Electrons at fillings 1/4, 4/11 and 3/5 of the lowest Landau level, in a square quantum well

Spin-polarized electrons on the infinite plane are confined to the lowest Landau level, with ν particles per flux quantum. Lengths are in magnetic lengths ℓ, and energies in e²/ℓ. The heights z and z′ are averaged over the lowest subband of a well of width 1, with density ∝ sin²(πz). The pair potential is v(r) = ⟨1/√(r² + (z − z′)²)⟩, with transform v̂(k) = (2π/k)⟨exp(−k|z − z′|)⟩. We bound ε, the least interaction energy per particle less the uniform mean field, in this projected model.

Bounds are rounded outwards: lower ones and their terms down, and upper ones (the trial states' energies) up. Gaps and percentages come from the printed numbers.

The guiding centres Rⱼ have a structure factor s = ⟨|Σⱼ exp(ik·Rⱼ)|²⟩/N ≥ 0, averaged over angles and without the mean density's peak. Write x = k² and [f] = ∫s f exp(−x/2) dx. A particle has on average aₘ = 2ν − 2(−1)ᵐ + [Lₘ] ≥ 0 partners of relative angular momentum m, with Laguerre's Lₘ(x). The statistics make aₘ = 0 for even m. Pairs of holes can't be negative in number either, so aₘ ≥ 8 − 4/ν for odd m. With U = v̂/(4π), ε = ε₀ + [U]/2, where ε₀ = −½∫U exp(−x/2) dx = −0.54027, rounded down. Since s ≥ 0, any W ≤ U has [W] ≤ [U]. A certificate is a W whose moment the constraints bound from below. Interval arithmetic proves each inequality for all x > 0.

Those are the pair constraints. For three-fermion operators O, ⟨O†O + OO†⟩ ≥ 0 gives matrix conditions on the same unknowns. T2 is for a pair with odd m and a hole with angular momentum j about it, up to some m + j. Its diagonal is aₘ/4 + [ψ] ≥ 1, where ψ = 2(i!/(i + l)!) xˡ Lᵢ⁽ˡ⁾(x)² exp(−x/2), i = min(m, j) and l = |m − j|. T1 is for three particles, up to some total angular momentum, and starts with 3a₁ + a₃ ≥ 16 − 16/(3ν).

ν = 1/4. Use T2 for m = 1 and j = 2, with ψ = x(2 − x)² exp(−x/2).
W = 0.3749L₀ + 0.087425L₁ + 0.0172L₂ + 0.0021L₃ + 0.0145ψ = 0.481625 − 0.128125x + 0.0235x²/2 − 0.0021x³/6 + 0.0145ψ ≤ U

x | 0.5 | 1 | 2 | 4 | 7.3 | 12
U | 0.6143 | 0.4111 | 0.2696 | 0.1724 | 0.1140 | 0.0793
W | 0.4332 | 0.3737 | 0.2696 | 0.1661 | 0.1136 | 0.0745

So [W] = 0.61965 − 0.96325ν + 0.0838a₁ + 0.0021a₃ + 0.0145(a₁/4 + [ψ] − 1), and ε ≥ −0.54027 + 0.18941 = −0.35086.

ν = 4/11. Use T2 for m = 1 and j = 2, with ψ = x(2 − x)² exp(−x/2). The optimum with pair constraints alone violates it, with a₁/4 + [ψ] = 0.971.
W = 0.358L₀ + 0.0765L₁ + 0.015L₂ + 0.002L₃ + 0.01ψ = 0.4515 − 0.1125x + 0.021x²/2 − 0.002x³/6 + 0.01ψ ≤ U

x | 0.5 | 1 | 2.6 | 4 | 6.9 | 10.5 | 15
U | 0.6143 | 0.4111 | 0.2284 | 0.1724 | 0.1186 | 0.0876 | 0.0670
W | 0.4066 | 0.3552 | 0.2267 | 0.1698 | 0.1182 | 0.0818 | 0.0155

So [W] ≥ 0.27330 + 0.068a₁ + 0.01(a₁/4 + [ψ] − 1) + 0.002(3a₁ + a₃ − 4/3), and ε ≥ −0.54027 + 0.13665 = −0.40362.

ν = 3/5.
W = 0.3564L₀ + 0.0721L₁ + 0.0182L₂ + 0.0047L₃ = 0.4514 − 0.1226x + 0.0323x²/2 − 0.0047x³/6 ≤ U

x | 0.5 | 1 | 2 | 2.8 | 4 | 7.2 | 10 | 15
U | 0.6143 | 0.4111 | 0.2696 | 0.2178 | 0.1724 | 0.1151 | 0.0908 | 0.0670
W | 0.3940 | 0.3442 | 0.2645 | 0.2175 | 0.1693 | 0.1135 | 0.0571 | −0.3976

So [W] ≥ 0.16467 + 0.058(a₁ − 4/3) + 0.0047(3a₁ + a₃ − 64/9), and ε ≥ −0.54027 + 0.08233 = −0.45794.

Upper bounds come from Hartree–Fock states. Uniform occupation gives νε₀, and each density wave adds its direct energy less its exchange.

State | ν = 1/4 | ν = 4/11 | ν = 3/5
uniform occupation | −0.1350 | −0.1964 | −0.3241
stripes | −0.2926 (period 4.7) | −0.3419 (period 4.3) | −0.4169 (period 4.2)
triangular Wigner crystal | −0.3269 | −0.3656 | −0.4301 (of holes)
triangular crystal of 2-particle bubbles | −0.2688 | −0.3379 | −0.4164 (of holes)

Optimized lower bounds follow, first from the pair constraints up to a given m, and last with one group of them left out.

Constraints | ν = 1/4 | ν = 4/11 | ν = 3/5 | Time
s ≥ 0 alone | −0.5403 | −0.5403 | −0.5403 | –
m ≤ 1 | −0.3718 | −0.4117 | −0.4625 | 0.04 s
m ≤ 3 | −0.3517 | −0.4050 | −0.4600 | 0.06 s
m ≤ 5 | −0.3489 | −0.4040 | −0.4589 | 0.06 s
m ≤ 7 | −0.3489 | −0.4040 | −0.4589 | 0.08 s
m ≤ 11 | −0.3486 | −0.4031 | −0.4584 | 0.09 s
m ≤ 15 | −0.3483 | −0.4030 | −0.4584 | 0.1 s
m ≤ 19 | −0.3483 | −0.4029 | −0.4584 | 0.1 s
pairs and T1 to 15 | −0.3483 | −0.4021 | −0.4570 | 0.2 s
pairs and T2 to 4 | −0.3483 | −0.4027 | −0.4584 | 0.1 s
pairs and T2 to 10 | −0.3471 | −0.3970 | −0.4530 | 0.7 s
pairs and T1 to 15 and T2 to 16 | −0.3444 | −0.3959 | −0.4521 | 1.5 s
m ≤ 19 without the statistics' zeros | −0.3486 | −0.4046 | −0.4599 | –
m ≤ 19 without aₘ ≥ 0 | −0.4053 | −0.4257 | −0.4584 | –
m ≤ 19 without hole pairs | – | – | −0.4683 | –

With gaps relative to the best trial state's gain over uniform occupation:
At ν = 1/4, −0.3444 ≤ ε ≤ −0.3269 (9.1%); T1 and T2 close 18% of the gap that pairs leave.
At ν = 4/11, −0.3959 ≤ ε ≤ −0.3656 (18%); T1 and T2 close 19% of the gap that pairs leave.
At ν = 3/5, −0.4521 ≤ ε ≤ −0.4301 (21%); T1 and T2 close 22% of the gap that pairs leave.

The first amplitudes at the relaxations' optima are uncertified, and 0 means under 0.0005.

m | 1 | 3 | 5 | 7
pseudopotential Vₘ | 0.438 | 0.276 | 0.218 | 0.185
ν = 1/4: aₘ with pair constraints | 0 | 0 | 0.60 | 5.27
with T1 and T2 | 0 | 0 | 2.35 | 0.93
in the best trial state | 0.06 | 0.54 | 1.42 | 1.78
ν = 4/11: aₘ with pair constraints | 0 | 1.10 | 4.73 | 0.67
with T1 and T2 | 0 | 2.15 | 2.16 | 1.07
in the best trial state | 0.41 | 1.70 | 2.13 | 1.38
ν = 3/5: aₘ with pair constraints | 1.33 | 2.70 | 4.20 | 1.44
with T1 and T2 | 1.37 | 3.32 | 2.51 | 1.84
in the best trial state | 1.72 | 2.67 | 2.74 | 2.19